A moment hierarchy for Ni₁₈ as a nonagonal antiprism

All 18 sites are Ni²⁺ (s = 1). H = Σ J Sᵢ·Sⱼ over 36 bonds (model values, cm⁻¹):
J = 4 on 1–10, 1–11, 2–11, 2–12, 3–12, 3–13, 4–13, 4–14, 5–14, 5–15, 6–15, 6–16, 7–16, 7–17, 8–17, 8–18, 9–10, 9–18
J = −4 on the path 1–2–…–9, the path 10–11–…–18, 1–9, 10–18
It has 3.9×10⁸ states and 36 site symmetries. Enclose its ground-state energy E₀.

Bounds are rounded outwards (lower ones down, upper ones up). Gaps and percentages come from the printed bounds.

Luttinger–Tisza. The matrix J has det(x − J) = x³(x + 16)(x − 8)²(x³ − 144x + 576)²(x³ − 48x + 64)². Its lowest eigenvalue is −16, so J + μ ⪰ 0 for μ = 16. Then H + ½Σ μSᵢ² is a sum of squares, and E₀ ≥ −½Σ μ s(s+1) = −½(18×16×2) ≥ −288.00. With s² instead, unentangled states have ⟨H⟩ ≥ −144.00.

Or split H into solvable pieces and their symmetry images, and add up the minima. S(A) sums the spins on the sites A:
  2 S₁·S(10,11) ≥ −2×1×(2 + 1) = −6 [18 images]
  −4 S₁·S₂ ≥ −4×1×1 = −4 [18 images]
Pairs in several pieces get their full J: 2×2 = 4 on 1–10 (and pairs equivalent by symmetry). So E₀ ≥ −18×6 − 18×4 = −180. Luttinger–Tisza's optimum would make −4 S₁·S₂ ≈ −8.0, below its minimum.

From above, couple spins of sizes a and b to c (a ⊗ b → c), step by step. In a coupled state Sᵢ acts as gᵢS(A) (projection theorem), with g = 1 at first. Joining A to B adds the energy K times the product S(A)·S(B), where K = Σ J gᵢgⱼ over the bonds between them:
  Align S(1…9) to 9: g = 1/9, inner bonds −9×4×1 = −36.
  Align S(10…18) to 9: g = 1/9, inner bonds −9×4×1 = −36.
  S(1…9) with S(10…18), 9 ⊗ 9 → 0: product (0 − 90 − 90)/2 = −90, K = 18×4×(1/9)×(1/9) = 8/9, energy −80.
So E₀ ≤ −2×36 − 80 = −152, with S = 0.

Matrix-product states of spin 0 keeping 10, 30 and 100 multiplets (2 s) certify E₀ ≤ −164.03, −164.29 and −164.30. From below, minimize ⟨H⟩ over moments that obey ⟨O†O⟩ ≥ 0 for O in a growing span of operators, and two commutator conditions that any ground state meets. Quadratics are Sᵢ·Sⱼ, Sᵢ×Sⱼ and the symmetric traceless tensors SᵢᵃSⱼᵇ (also with i = j). Gaps are relative to the best trial energy, −164.30:
  the identity and the 18 spins, which is Luttinger–Tisza with the best μ (9 moments, <0.1 s): E₀ ≥ −288.00, gap 75%
  + quadratics on the 36 bonds (103 moments, 0.2 s): E₀ ≥ −167.48, gap 1.9%
  + quadratics on 72 pairs within distance 2 (247 moments, 0.3 s): E₀ ≥ −166.17, gap 1.1%
  + quadratics on all 153 pairs (398 moments, 0.9 s): E₀ ≥ −165.51, gap 0.74%
  + ⟨[H, Sᵢ·Sⱼ×Sₖ]⟩ = 0 (398 moments, 0.6 s): E₀ ≥ −165.34, gap 0.63%
  + ⟨[O†, [H, O]]⟩ ≥ 0 (398 moments, 3 s): E₀ ≥ −165.15, gap 0.52%
  + Sᵢ(Sⱼ·Sₖ) and Sᵢ·Sⱼ×Sₖ on connected sites (1630 moments, 13 s): E₀ ≥ −164.49, gap 0.12%
So −9.139 ≤ E₀/18 ≤ −9.127. Entanglement gains at least −144 + 164.3 = 20.3 cm⁻¹, and the enclosure's width, 0.19, is 0.94% of that.

The quadratics gain 122.49 in reaching −165.51. That bound falls to −173.80 (7% of the gain lost) without Sᵢ·Sⱼ, falls to −209.06 (36% of the gain lost) without Sᵢ×Sⱼ and barely changes without the tensors.

Uncertified mean ⟨Sᵢ·Sⱼ⟩ in the last relaxation (trial state in brackets), for 135 of the 153 pairs:
  distance 1: 0.935 (0.937) on 18 pairs like 1–2, −1.349 (−1.345) on 18 pairs like 1–10
  distance 2: 0.827 (0.830) on 18 pairs like 1–3, −0.960 (−0.963) on 18 pairs like 1–12
  distance 3: 0.757 (0.762) on 18 pairs like 1–4, −0.815 (−0.822) on 18 pairs like 1–13
  distance 4: 0.724 (0.731) on 18 pairs like 1–5
  distance 5: −0.733 (−0.742) on 9 pairs like 1–15
The pieces' gap of 9.6% arises as the trial state's unrounded correlations give 2 S₁·S(10,11) ≈ −5.38 against −6 and −4 S₁·S₂ ≈ −3.75 against −4.

With ⟨H⟩ at most the trial energy, quadratics and commutators certify that in any ground state ⟨Sᵢ·Sⱼ⟩, averaged over the 18 pairs like 1–2, is in [0.91, 0.951], out of [−2, 1]. Likewise S(S+1) ≤ 1.9, so the total spin is 0. As no loop is frustrated, Lieb–Mattis agrees.